Temple's bound for an excited level of BeHeH₄⁹⁺ as a piece of the triangular lattice

Nuclei 1–6, of charges 1, 1, 2, 1, 1, 4, are fixed in the xy plane at (0,1), (2,1), (3,0), (5,0), (6,1) and (8,1), with x in units of 0.3 and y in units of 0.3√3. An electron in ℝ³, at distances r₁, …, r₆ from them, has H = −½Δ − 1/r₁ − 1/r₂ − 2/r₃ − 1/r₄ − 1/r₅ − 4/r₆ in atomic units. We enclose the lowest level E that transforms like z under Cs, about the centroid, from a trial function's mean ⟨H⟩ and variance σ².

Bounds are rounded outwards (lower ones down, upper ones up), and gaps come from the printed numbers. Each basis's ⟨H⟩ and Eckart's numerator are rounded up, and ρ and Eckart's denominator down.

The point group is Cs, and no two sites are equivalent. The distances, which the sums use unrounded, are
site | to 1 | to 2 | to 3 | to 4 | to 5 | to 6 | others' charge/distance, summed
1 | 0 | 0.6 | 1.04 | 1.59 | 1.8 | 2.4 | 6.44
2 | 0.6 | 0 | 0.6 | 1.04 | 1.2 | 1.8 | 9.02
3 | 1.04 | 0.6 | 0 | 0.6 | 1.04 | 1.59 | 7.78
4 | 1.59 | 1.04 | 0.6 | 0 | 0.6 | 1.04 | 10.4
5 | 1.8 | 1.2 | 1.04 | 0.6 | 0 | 0.6 | 11.6
6 | 2.4 | 1.8 | 1.59 | 1.04 | 0.6 | 0 | 4.86

All trial functions below have E's symmetry. If ρ is at most the next level of that symmetry, then ⟨(H−E)(H−ρ)⟩ ≥ 0, so E ≥ ⟨H⟩ − σ²/(ρ − ⟨H⟩) once ⟨H⟩ < ρ. Birman–Schwinger with N Sturmian shells on each of the 6 sites and a bounded tail certifies these floors under the first three such levels:
N | lowest | second | third | time
2 | −8.25 | −7.21 | −6.24 | 30 ms
4 | −6.49 | −5.24 | −4.14 | 30 ms
6 | −6.33 | −4.98 | −4.03 | 80 ms
8 | −6.30 | −4.94 | −4.02 | 0.3 s
11 | −6.292 | −4.922 | −4.014 | 2.7 s
So take ρ = −4.93.

Now give each site Gaussians with exponents 0.06×2.5ʲ, j = 0–16 for p, 0–7 for d and 2–5 for f, and keep their combinations of that symmetry; the interval integrals take 16 s. Temple uses the Ritz vector, and Lehmann's bound is Temple's maximized over the basis, which grows in j or in angular momentum, whichever gives the smaller σ². The split is the percentage of σ² within 0.05 of a site, from 0.05 to 0.5, and beyond 0.5 (uncertified).
basis | size | ⟨H⟩ | σ² ≤ | split | Temple | Lehmann | its gap/(−E)
p, j≤4 | 30 | −6.249 | 0.787 | 1/75/24 | −6.85 | −6.63 | 6.1%
p, j≤6 | 42 | −6.276 | 0.203 | 6/63/31 | −6.43 | −6.41 | 2.1%
pd, j≤6 | 126 | −6.2873 | 0.0831 | 15/79/6 | −6.349 | −6.318 | 0.49%
pd, j≤8 | 150 | −6.28770 | 0.0117 | 39/31/30 | −6.2964 | −6.2952 | 0.12%
pd, j≤11 | 168 | −6.28771 | 0.00606 | 4/38/58 | −6.2922 | −6.2915 | 0.060%
pdf, j≤11 | 240 | −6.287920 | 0.000710 | 16/34/50 | −6.28845 | −6.28841 | 0.0078%
pdf, j≤16 | 270 | −6.287920 | 0.000602 | 1/39/60 | −6.28837 | −6.28834 | 0.0067%
In the last row Temple's bound is 0.000602/1.36 ≈ 0.00044 under ⟨H⟩, and beats the Sturmian floor −6.292.

Raising the top exponent from 15 to 92 divides σ² by 7.1 and lifts Temple's bound by 0.053, while the unrounded ⟨H⟩ moves by 0.0003. In the row pd, j≤6, Lehmann's vector cuts Temple's error, measured from −6.287920, 2.0-fold although only 73% of it is the wanted state; 27% is the last row's second Ritz state, at −4.92.

Leaving out some of the 270 functions moves the two unrounded bounds as follows:
left out | ⟨H⟩ rises by | Lehmann falls by
j>8 | 4.2×10⁻⁶ | 0.0037
exponents up to 0.15 | 7.5×10⁻⁶ | 4.6×10⁻⁵
d | 0.0019 | 0.027
f | 0.00021 | 0.0031
those on {1} | 6.0×10⁻⁶ | 0.00014
those on {2} | 8.8×10⁻⁵ | 0.0015
those on {3} | 0.00056 | 0.0043
those on {4} | 0.00040 | 0.011
those on {5} | 0.00099 | 0.024
those on {6} | 0.015 | 0.020

The second level's floor from N = 2, −7.21, is under E itself and can't serve as ρ. With ρ = −5.24 from N = 4, Temple's last gap would be 0.00057 in place of 0.00044. Lehmann's method with two levels under ρ = −4.02 gives E ≥ −6.28817. Its floor for the second level of this symmetry, with the second Ritz value, puts that level in [−4.91600, −4.91553], which is [1.37192, 1.37264] above E. By Eckart's inequality, at most (⟨H⟩ − E)/(ρ − E) ≤ 0.00025/1.35 ≤ 0.00019 of the last Ritz vector's squared norm lies outside the true state. Altogether −6.28817 ≤ E ≤ −6.28792.